Two-electron density-matrix bounds for SbN at 3.6 Å, (10e, 8o)

The bond is stretched from 1.82 to 3.6 Å. H is the Coulomb Hamiltonian of 10 electrons in the 8 natural orbitals of a ¹A₁ CASSCF/def2-SVP (core potential on Sb) solution, with 10 inner orbitals (5 a₁, 1 a₂, 2 b₁, 2 b₂) kept full. This finite model is defined by its integrals in double precision, and its lower bounds say nothing about the continuum.

Orbitals (C2v labels; main atomic weights):
1 (a₁): mainly s (σ); N 2s 53%, Sb 5s 46%
2 (a₁): mainly s (σ); Sb 5s 52%, N 2s 47%
3 (a₁): σ; N 2p 51%, Sb 5p 49%
4 (b₁), 5 (b₂): π; N 2p 50%, Sb 5p 50%
6 (b₁), 7 (b₂): π*; Sb 5p 50%, N 2p 50%
8 (a₁): σ*; Sb 5p 51%, N 2p 49%

The determinant Φ with occupations |22222000⟩ lies at −293.0354 hartree. E is H's lowest singlet eigenvalue, in millihartree (mEh) from there, and −E will be called the correlation energy. How closely does each positivity condition bound E, and what does it forbid?

Energy bounds are rounded outwards (lower ones down, upper ones up). The gaps and percentages that follow come from the printed numbers, and are rounded down where marked ≥.

⟨H⟩ is linear in the one- and two-electron density matrices (the moments), so its minimum under conditions that every state obeys is a lower bound, here certified in interval arithmetic. The minimizing moments are called the optimum. With annihilators a, occupations n = a†a and their total N, ⟨B†B⟩ ≥ 0 for any linear combination B of monomials aa (D), a†a† (Q) or a†a (G). For aaa (T1) or a†aa (T2), the three-electron terms cancel in ⟨B†B + BB†⟩ ≥ 0. The moments are spin-invariant, and obey the sum rules ⟨X(N − 10)⟩ = ⟨XS_z⟩ = 0 for X = 1 or a†a. So the 10 electrons form 15 singlet and 30 triplet pairs, and the 6 holes 6 and 9. The 352 distinct moments fill blocks of these sizes.
operators | A₁ | A₂ | B₁ | B₂
D, Q, spin 0 | 16 | 4 | 8 | 8
D, Q, spin 1 | 8 | 4 | 8 | 8
G, spin 0 | 24 | 8 | 16 | 16
G, spin 1 | 24 | 8 | 16 | 16
T1, spin 1/2 | 52 | 32 | 42 | 42
T1, spin 3/2 | 12 | 16 | 14 | 14
T2, spin 1/2 | 160 | 96 | 128 | 128
T2, spin 3/2 | 64 | 48 | 56 | 56

H couples Φ by V = 316 mEh to a function with occupations |22211110⟩ that lies Δ = 407 above it, so those two alone reach about Δ/2 − √(V² + Δ²/4) = −172. Full CI (328 ¹A₁ functions) gives a state Ψ with the leading weights |22211110⟩ 0.111, |22222000⟩ 0.097, |22202200⟩ 0.083, |22220020⟩ 0.083, |22112101⟩ 0.081, |22121011⟩ 0.081 and occupations 2.000, 1.999, 1.201, 1.043, 1.043, 0.957, 0.957, 0.799. With such a weight, Φ may lie well above the Hartree–Fock determinant, which would make relative gaps look smaller. Ψ proves E ≤ −570.4280 and is numerically exact, so a lower bound's gap to that is its own slack. Among cheaper upper bounds, CISD (44 functions) gives −370, CISDT (127 functions) gives −396 and CISDTQ (251 functions) gives −550.5.

In the ladder, Pauli caps each spin orbital at one electron. An eigenvalue is the least value of a condition's mean square over B with coefficients of norm 1, and the last column has those below −10⁻⁵ of the next two conditions, at each optimum.
conditions | E ≥ | gap | gap over −E | seconds | eigenvalues
D | −9545 | 8974.572 | 1573% | 0.06 | Q −4.0, G −20
D+Pauli | −7120 | 6549.572 | 1148% | 0.06 | Q −1.0, G −7.8
DQ | −2358 | 1787.572 | 313% | 0.07 | G −2.0, T1 −0.50
DG | −656.7 | 86.272 | 15% | 0.1 | Q −0.21, T1 −0.18
DQG | −572.46 | 2.032 | 0.36% | 0.2 | T1 −0.062, T2 −0.091
DQG+T1 | −570.891 | 0.463 | 0.081% | 0.4 | T2 −0.0019
DQG+T2 | −570.4672 | 0.0392 | 0.0069% | 1.6 | –
DQG+T1+T2 | −570.4672 | 0.0392 | 0.0069% | 2.0 | –

D alone lets orbital 2 [mainly s (σ)] hold 4.87 electrons, and Pauli closes 27% of the D gap.

The D+Pauli optimum violates Q, for example on orbitals 1, 2 [mainly s (σ)]. Take B₁ = a†₂↑a†₂↓ and B₂ = a†₁↑a†₁↓.
rounded mean of | Ψ | D+Pauli
B₁†B₁ = (1−n₂↑)(1−n₂↓) = 1 − n₂↑ − n₂↓ + n₂↑n₂↓ | 0.000 | 1.893
B₂†B₂ = (1−n₁↑)(1−n₁↓) = 1 − n₁↑ − n₁↓ + n₁↑n₁↓ | 0.000 | 1.885
B₁†B₂ = a₂↓a₂↑a†₁↑a†₁↓ = a†₁↑a†₁↓a₂↓a₂↑ | 0.000 | −2.878
In the last column the cross term's size exceeds the Cauchy–Schwarz limit √(1.893×1.885) = 1.889. For B = B₁ + B₂, ⟨B†B⟩ = 1.893 + 1.885 − 2×2.878 = −1.978, against 0.000 in Ψ. In all, Q closes 73% of the D+Pauli gap. Imposing this 2×2 block alone gives E ≥ −6810, or 6.5% of the gain from Q. All of Q on these 2 orbitals gives E ≥ −6499, or 13% of that gain.

The DQ optimum violates G, for example on orbitals 4, 5 [π] and 6, 7 [π*]. Take B₁ = a†₆↓a₇↓ and B₂ = a†₄↑a₅↑.
rounded mean of | Ψ | DQ
B₁†B₁ = (1−n₆↓)n₇↓ = n₇↓ − n₆↓n₇↓ | 0.278 | 0.000
B₂†B₂ = (1−n₄↑)n₅↑ = n₅↑ − n₄↑n₅↑ | 0.278 | 0.000
B₁†B₂ = a†₇↓a₆↓a†₄↑a₅↑ = a†₄↑a†₇↓a₆↓a₅↑ | 0.223 | 0.500
In the last column B₁ has a mean square of about zero, which by Cauchy–Schwarz leaves no room for such a cross term. For B = B₁ − B₂, ⟨B†B⟩ = 0.000 + 0.000 − 2×0.500 = −1.000, against 0.110 in Ψ. In all, G closes 99.9% of the DQ gap. Imposing this 2×2 block alone gains next to nothing. All of G on these 4 orbitals gives E ≥ −2097, or 15% of the gain from G.

The DG optimum violates Q, for example on orbitals 1 [mainly s (σ)], 3 [σ] and 8 [σ*]. Take B₁ = a†₈↑a†₈↓, B₂ = a†₃↑a†₃↓ and B₃ = a†₁↑a†₁↓.
rounded mean of | Ψ | DG
B₁†B₁ = (1−n₈↑)(1−n₈↓) = 1 − n₈↑ − n₈↓ + n₈↑n₈↓ | 0.447 | 0.574
B₂†B₂ = (1−n₃↑)(1−n₃↓) = 1 − n₃↑ − n₃↓ + n₃↑n₃↓ | 0.246 | 0.260
B₃†B₃ = (1−n₁↑)(1−n₁↓) = 1 − n₁↑ − n₁↓ + n₁↑n₁↓ | 0.000 | 0.002
B₁†B₂ = a₈↓a₈↑a†₃↑a†₃↓ = a†₃↑a†₃↓a₈↓a₈↑ | −0.332 | −0.412
B₁†B₃ = a₈↓a₈↑a†₁↑a†₁↓ = a†₁↑a†₁↓a₈↓a₈↑ | −0.002 | −0.093
B₂†B₃ = a₃↓a₃↑a†₁↑a†₁↓ = a†₁↑a†₁↓a₃↓a₃↑ | 0.001 | −0.029
For B = B₁ + B₂ + B₃, the last column gives ⟨B†B⟩ = 0.574 + 0.260 + 0.002 − 2×0.412 − 2×0.093 − 2×0.029 = −0.232, against 0.027 in Ψ. In all, Q closes 98% of the DG gap. Imposing this 3×3 block alone gives E ≥ −655.5, or 1.4% of the gain from Q. All of Q on these 3 orbitals gives E ≥ −655.3, or 1.7% of that gain.

The DQG optimum violates T1, for example on orbitals 3 [σ], 4 [π], 6 [π*] and 8 [σ*]. Take B₁ = a₆↑a₃↓a₃↑ and B₂ = a₈↑a₄↓a₃↑ (braces are anticommutators).
rounded mean of | Ψ | DQG
{B₁†, B₁} = n₃↑n₃↓n₆↑ + (1−n₃↑)(1−n₃↓)(1−n₆↑) = 1 − n₃↑ − n₃↓ − n₆↑ + n₃↑n₃↓ + n₃↑n₆↑ + n₃↓n₆↑ | 0.339 | 0.485
{B₂†, B₂} = n₃↑n₄↓n₈↑ + (1−n₃↑)(1−n₄↓)(1−n₈↑) | 0.153 | 0.033
{B₁†, B₂} = [n₃↑ + (1−n₃↑)]a†₃↓a†₆↑a₈↑a₄↓ = a†₃↓a†₆↑a₈↑a₄↓ | 0.213 | 0.181
In the last column the cross term's size exceeds the Cauchy–Schwarz limit √(0.485×0.033) = 0.127. For B = B₁ − 2B₂, ⟨B†B + BB†⟩ = 0.485 + 4×0.033 − 4×0.181 = −0.107, against 0.099 in Ψ. In all, T1 closes 77% of the DQG gap. Imposing this 2×2 block alone gives E ≥ −572.293, or 11% of the gain from T1. All of T1 on these 4 orbitals gives E ≥ −571.710, or 48% of that gain.

The DQG optimum violates T2, for example on orbitals 3 [σ], 4 [π], 6 [π*] and 8 [σ*]. Take B₁ = a†₃↓a₈↓a₄↑ and B₂ = a†₃↓a₆↓a₃↑.
rounded mean of | Ψ | DQG
{B₁†, B₁} = (1−n₃↓)n₄↑n₈↓ + n₃↓(1−n₄↑)(1−n₈↓) = n₃↓ − n₃↓n₄↑ − n₃↓n₈↓ + n₄↑n₈↓ | 0.389 | 0.477
{B₂†, B₂} = n₃↑(1−n₃↓)n₆↓ + (1−n₃↑)n₃↓(1−n₆↓) | 0.203 | 0.026
{B₁†, B₂} = [(1−n₃↓) + n₃↓]a†₄↑a†₈↓a₆↓a₃↑ = a†₄↑a†₈↓a₆↓a₃↑ | 0.213 | 0.181
In the last column the cross term's size exceeds the Cauchy–Schwarz limit √(0.477×0.026) = 0.111. For B = B₁ − 2B₂, ⟨B†B + BB†⟩ = 0.477 + 4×0.026 − 4×0.181 = −0.143, against 0.349 in Ψ. In all, T2 closes 98% of the DQG gap. Imposing this 2×2 block alone gives E ≥ −572.320, or 7.0% of the gain from T2. All of T2 on these 4 orbitals gives E ≥ −571.629, or 42% of that gain.

The DQG+T1 optimum violates T2, for example on orbitals 1, 2 [mainly s (σ)], 3 [σ] and 8 [σ*]. Take B₁ = a†₂↓a₈↑a₃↑ and B₂ = a†₂↓a₂↑a₁↑.
rounded mean of | Ψ | DQG+T1
{B₁†, B₁} = (1−n₂↓)n₃↑n₈↑ + n₂↓(1−n₃↑)(1−n₈↑) = n₂↓ − n₂↓n₃↑ − n₂↓n₈↑ + n₃↑n₈↑ | 0.10240 | 0.10098
{B₂†, B₂} = n₁↑n₂↑(1−n₂↓) + (1−n₁↑)(1−n₂↑)n₂↓ | 0.00005 | 0.00002
{B₁†, B₂} = [(1−n₂↓) + n₂↓]a†₃↑a†₈↑a₂↑a₁↑ = a†₃↑a†₈↑a₂↑a₁↑ | 0.00097 | 0.00408
In the last column the cross term's size exceeds the Cauchy–Schwarz limit √(0.10098×0.00002) = 0.00142. For B = B₁ − 16B₂, ⟨B†B + BB†⟩ = 0.10098 + 256×0.00002 − 32×0.00408 = −0.02446, against 0.08416 in Ψ. In all, T2 closes 92% of the DQG+T1 gap. Imposing this 2×2 block alone gives E ≥ −570.872, or 4.5% of the gain from T2. All of T2 on these 4 orbitals gives E ≥ −570.778, or 27% of that gain.

The optima's moments, here and above, are uncertified. In this selection, n with no arrow counts both spins, and S is an orbital's spin.
rounded mean of | Ψ | DQG+T1+T2 | DQG+T1 | DQG | DQ
n₁ | 2.000 | 2.000 | 1.999 | 1.999 | 1.988
n₂ | 1.999 | 1.999 | 1.999 | 1.999 | 1.982
n₃ | 1.201 | 1.202 | 1.209 | 1.256 | 1.013
n₄, n₅ | 1.043 | 1.045 | 1.053 | 1.059 | 1.000
n₆, n₇ | 0.957 | 0.955 | 0.948 | 0.942 | 1.000
n₈ | 0.799 | 0.798 | 0.792 | 0.744 | 1.017
a†₆↑a†₆↓a₄↓a₄↑ | −0.337 | −0.337 | −0.341 | −0.317 | 0.000
a†₈↑a†₈↓a₃↓a₃↑ | −0.332 | −0.332 | −0.333 | −0.447 | 0.000
a†₈↑a†₈↓a₂↓a₂↑ | −0.009 | −0.009 | −0.010 | −0.013 | 0.000
S₄·S₅ | −0.086 | −0.088 | −0.091 | −0.149 | 0.375
S₄·S₇ | −0.086 | −0.085 | −0.073 | −0.179 | −0.750

So −570.4672 ≤ E ≤ −570.4280. CISD provably holds at least 370/572.46 ≥ 64.6% of the correlation energy by DQG, and 370/570.4672 ≥ 64.8% by DQG+T1+T2.